An electron in a layer with an electric field: Temple and Lehmann bounds

In effective atomic units, H = −½ d²/dz² + ½z acts in the 1D continuum region 0 < z < 2, with ψ = 0 on both walls. The electric force is 0.5, towards the left wall. Enclose E, the second level.

Bounds, including intermediate ones, are rounded outwards (lower ones down, upper ones up). Gaps and percentages come from the printed numbers.

If E < ρ ≤ E₃, the third level, then (H − E)(H − ρ) ≥ 0. That gives Temple's E ≥ ⟨H⟩ − variance/(ρ − ⟨H⟩) whenever ⟨H⟩ < ρ. Since ½z ≥ 0, and the third level without it is at least 11.1, E₃ ≥ 11.10. Take ρ = 11.1.

Put z = 2x and write ψ = f(x). On 0 < x < 1,
  Hf = [−f″ + 8x f]/8.
The measure is dx, and f needs f(0) = 0 and f(1) = 0. The first four basis functions are
  f₁ = x − x²,  Hf₁ = 1/4 + x² − x³
  f₂ = x² − x³,  Hf₂ = −1/4 + (3/4)x + x³ − x⁴
  f₃ = x³ − x⁴,  Hf₃ = −(3/4)x + (3/2)x² + x⁴ − x⁵
  f₄ = x⁴ − x⁵,  Hf₄ = −(3/2)x² + (5/2)x³ + x⁵ − x⁶
i, j | ⟨fᵢ, fⱼ⟩ | ⟨fᵢ, Hfⱼ⟩ | ⟨Hfᵢ, Hfⱼ⟩
1, 1 | 1/30 | 7/120 | 191/1680
1, 2 | 1/60 | 17/560 | 223/3360
2, 2 | 1/105 | 19/840 | 461/5040
1, 3 | 1/105 | 31/1680 | 113/2016
2, 3 | 1/168 | 83/5040 | 431/5040
3, 3 | 1/252 | 17/1260 | 263/2772
1, 4 | 1/168 | 31/2520 | 499/10080
2, 4 | 1/252 | 31/2520 | 8969/110880
3, 4 | 1/360 | 607/55440 | 5441/55440
4, 4 | 1/495 | 131/13860 | 38887/360360

The 2×2 secular equation 112ε² − 840ε + 1123 = 0 has roots 1.7411 and 5.7590 (rounded up), so E ≤ 5.7590. Lehmann's vector, which maximizes the Temple bound, is near
  f = f₁ − 2f₂ = x − 3x² + 2x³,
  Hf = 3/4 − (3/2)x + x² − 3x³ + 2x⁴,
with ⟨H⟩ = 23/4 ≈ 5.750 and variance 11.90. Subtracting 11.90/5.35 ≈ 2.224 gives E ≥ 3.52.
The 3×3 secular equation 48ε³ − 996ε² + 5240ε − 6323 = 0 has roots 1.7257, 5.7514 and 13.274 (rounded up), so E ≤ 5.7514. Lehmann's vector is near
  f = 4f₁ − 9f₂ + f₃ = 4x − 13x² + 10x³ − x⁴,
  Hf = 13/4 − (15/2)x + (11/2)x² − 13x³ + 10x⁴ − x⁵,
with ⟨H⟩ = 40/7 ≈ 5.71 and variance 11.75. Subtracting 11.75/5.39 ≈ 2.18 gives E ≥ 3.53.
The 4×4 secular equation 528ε⁴ − 24288ε³ + 330984ε² − 1475880ε + 1680973 = 0 has roots 1.7250, 5.4417, 13.266 and 25.568 (rounded up), so E ≤ 5.4417. Lehmann's vector is near
  f = 3f₁ + 4f₂ − 31f₃ + 21f₄ = 3x + x² − 35x³ + 52x⁴ − 21x⁵,
  Hf = −1/4 + (105/4)x − 75x² + (107/2)x³ − 35x⁴ + 52x⁵ − 21x⁶,
with ⟨H⟩ = 16483/3026 ≈ 5.4471 and variance 0.1739. Subtracting 0.1739/5.653 ≈ 0.0308 gives E ≥ 5.4163.

More polynomials close the gap, which is given relative to Δ = E₃ − E ≈ 6.17:
functions | Ritz upper | Temple with Ritz's vector | Lehmann lower | gap/Δ | seconds
2 | 5.8 | 3.5 | 3.5 | 0.37 | 0.002
3 | 5.8 | 3.5 | 3.5 | 0.37 | 0.003
4 | 5.442 | 5.368 | 5.418 | 0.0039 | 0.004
5 | 5.441 | 5.380 | 5.419 | 0.0036 | 0.006
7 | 5.43742 | 5.43709 | 5.43730 | 1.9e-5 | 0.009
9 | 5.43740889 | 5.43740847 | 5.43740875 | 2.3e-8 | 0.01

The lower bound that each floor gives, with four functions (the last is min Hψ/ψ for a polynomial with two nodes):
floor | ρ | Lehmann
potential's minimum | 11.1 | 5.4187
local energy | 11.6 | 5.4213
At ρ = 11.1, raising the lower bound from 5.418 to 5.43740875 closes 81% of the 4-function gap.

Local-energy bounds on the same level as the outer wall moves:
outer wall's z | lower | upper
1.4 | 10.4216 | 10.4217
1.8 | 6.5440 | 6.5441
2 | 5.4374 | 5.4375
2.6 | 3.5773 | 3.5774